Bounds on ground-state correlations in the spinless t–V model on the square lattice with diagonal bonds at n = 1/2

Spinless fermions move on an infinite two-dimensional lattice. The bond vectors, in the lattice basis, are of two types:
  α (sides): (1,0), (0,1), with t = 1, V = 2
  β (diagonals): (1,1), (1,−1), with t = −0.3, V = 0.6
Each site has eight bonds.

  H = Σ_bonds [−t T_ij + V q_i q_j],

with T_ij = c†_i c_j + h.c. and q_i = n_i − ½. There are n = 1/2 fermions per site, and e is the ground-state energy per site. What can be proved about ⟨q(00) q(11)⟩ and ⟨T(00,01)⟩ and about other local means, in any ground state averaged over the translations and point symmetries of H? Sites are named by position, so 10 is the site at (1,0).

Bounds and proved ranges are rounded outwards (lower ends down, upper ends up). Percentages and ratios come from the printed numbers.

The state's expectation values (moments) have the given density, and obey four more kinds of constraint. Minimizing and maximizing a mean over all symmetric moments that do so is a semidefinite program, whose dual certifies the range.

Positivity: ⟨O†O⟩ ≥ 0 for every O on one bond, and for all linear combinations of the following. Operators are taken from windows: those of radius 0 to 3, counted in bonds, around the sites 00 01 10 11 hold 4, 16, 36 and 64 sites. The largest supplies c_i. That of radius 1 supplies n_i; c†_i c_j; c_i c_j; q_i c_j. Here a pair i, j is a bond. Adjoints are included. Positivity is also imposed for all O on the sites 01 02 10 11 12 20 21. These involve 779 moments and give e ≥ −1.1736.

Energy: a ground state lies below every trial state. Uncorrelated sites, filled at random, have energy 0. A Hartree–Fock state in a doubled cell (densities that differ by up to 0.71 on equivalent sites) gives e ≤ −1.1063. Separate strips holding 17/20 of the bonds, in matrix-product states of bond dimension 50, give e ≤ −1.0597. So the moments' energy is held below −1.1063.

Stationarity: ⟨[H, O]⟩ = 0 for every number-conserving O. A search among O of low degree gave two independent equations with no new moments, raising the bound to −1.1723.

Stability: the state is a ground state of H − μN for some chemical potential μ, so ⟨O†[H − μN, O]⟩ ≥ 0. This is imposed for linear combinations of one-site operators from the window of radius 1. Since μ is unknown, they have to conserve N. For Hermitian O it is the sum rule ⟨[O, [H, O]]⟩ ≥ 0:
  O = q(00) gives 4⟨T(00,01)⟩ − 1.2⟨T(00,11)⟩ ≥ 0.

The table has the proved ranges as constraints are added, and then as some are weakened again.
constraints | ⟨q(00) q(11)⟩ | ⟨T(00,01)⟩ | seconds
single bonds and energy | −0.250 to 0.250 | −0.397 to 1.000 | <0.1
positivity and energy | −0.027 to 0.179 | 0.260 to 0.406 | 11
+ stationarity | −0.024 to 0.151 | 0.285 to 0.405 | 11
+ stability | −0.024 to 0.151 | 0.285 to 0.405 | 10
no energy ceiling | −0.202 to 0.250 | −0.025 to 0.411 | 8
no energy ceiling and no stability | −0.202 to 0.250 | −0.411 to 0.411 | 10
For ⟨q(00) q(11)⟩, stationarity narrows the range by 15%. With no ceiling it is 2.6 times as wide. For ⟨T(00,01)⟩, stationarity narrows the range by 18%. With no ceiling it is 3.6 times as wide, and there stability cuts 47% of the range.

With all constraints, the proved ranges are these, beside uncertified values.
mean | bonds apart | proved range | best trial state
⟨T(00,01)⟩ | 1 | 0.285 to 0.405 | 0.324
⟨T(00,11)⟩ | 1 | −0.126 to 0.052 | 0.000
⟨T(00,22)⟩ | 2 | −0.143 to 0.150 | 0.000
⟨T(00,20)⟩ | 2 | −0.105 to 0.203 | 0.000
⟨T(00,21)⟩ | 2 | −0.154 to 0.011 | −0.056
⟨q(00) q(11)⟩ | 1 | −0.024 to 0.151 | 0.123
⟨q(00) q(01)⟩ | 1 | −0.175 to −0.066 | −0.151
⟨q(00) q(20)⟩ | 2 | −0.051 to 0.163 | 0.125
⟨q(00) q(22)⟩ | 2 | −0.132 to 0.176 | 0.125
⟨q(00) q(21)⟩ | 2 | −0.159 to 0.064 | −0.126

The ranges prove, for instance, ⟨q(00) q(11)⟩ > ⟨q(00) q(01)⟩. The energy itself is known to 6.0% of the 1.1063 gained over the uncorrelated sites: −1.1723 ≤ e ≤ −1.1063.